Particular solutions in a convex pentagon

The vertices are A(0, 0), B(1, 0), C(3, 1), D(5, 4) and E(2, 3), anticlockwise. Enclose the lowest eigenvalues of the continuum −∇² with hard walls.

Bounds are rounded outwards (lower ones down, upper ones up), and the relative error ε is rounded up.

In polar coordinates about a corner, with θ = 0 on the next side and continuous across the polygon, write [ν] = J_ν(1.93r) sin νθ. If ν is a multiple of 180°/angle, this vanishes on both adjacent sides. The sum u of the terms below solves −∇²u = 1.93²u exactly, and is fitted to be small on the walls. Every fit starts from an accurate finite-element estimate of the level.

corner | angle | terms | r, θ at (2.4, 1.8) | value there
A | 56.31° | 0.15[3.197] | 3.000, 36.9° | 0.0315
B | 153.43° | −0.2[1.173] − 0.17[2.346] − 0.42[3.519] − 0.25[4.693] + 0.17[5.866] | 2.280, 25.6° | −0.2500
C | 150.26° | 1.23[1.198] + 0.16[2.396] + 0.16[3.594] − 0.24[4.792] | 1.000, 70.6° | 0.6750
D | 37.87° | −0.45[4.752] | 3.406, 21.8° | −0.1598
E | 142.13° | 1.29[1.266] + 0.32[2.533] + 0.07[3.799] + 0.14[5.066] | 1.265, 52.1° | 0.7009

side | u at its midpoint, corner by corner | proved bound on its size along the side
AB | 0.0058 + 0.0376 − 0.0310 = 0.0124 | 0.016
BC | 0.0431 + 0.0244 − 0.0641 = 0.0034 | 0.020
CD | −0.030 + 0.075 − 0.058 = −0.013 | 0.023
DE | −0.010 + 0.117 − 0.115 = −0.008 | 0.026
EA | −0.0545 − 0.0047 + 0.0584 = −0.0008 | 0.015

On the disc of radius 0.9 about (2.4, 1.8), the angular mean of u is 0.998 J₀(1.93r), whose square integrates to 0.998²π×0.9²(J₀² + J₁²), with J₀ = 0.377 and J₁ = 0.580 at the rim. So ‖u‖ ≥ 1.10. Then ε = (wall maximum)√area/‖u‖ ≤ 0.026√7.5/1.10 ≤ 0.065, and Moler–Payne puts a level between 1.93²/(1 ± ε), in [3.49, 3.99]. It is λ₁, since finite elements prove λ₂ ≥ 6.32. Longer sums, with the wavenumber refitted, give:

terms | relative error ε | lower | upper | time
16 | 0.063 | 3.52 | 4.00 | 0.2 s
24 | 0.0017 | 3.758 | 3.772 | 0.3 s
32 | 0.00043 | 3.7633 | 3.7667 | 0.3 s
40 | 4.1×10⁻⁵ | 3.76483 | 3.76515 | 0.4 s
48 | 9.1×10⁻⁶ | 3.764952 | 3.765021 | 0.4 s

With one corner left out and all 32 terms placed at the others, ε is 0.053 without C (ν = 1.198), 0.046 without E (ν = 1.266), 0.0046 without B (ν = 1.173), 0.00063 without A (ν = 3.197) and 0.00036 without D (ν = 4.752).

Higher levels are enclosed in the same way, and numbered by finite-element bounds on their neighbours.

level | the one before ≤ | the next ≥ | ε, 48 terms | enclosure
2 | 3.77 | 9.12 | 1.4×10⁻⁵ | 6.38231 to 6.38250
3 | 6.39 | 11.8 | 3.1×10⁻⁵ | 9.23249 to 9.23307
4 | 9.24 | 12.5 | 0.00016 | 12.0773 to 12.0813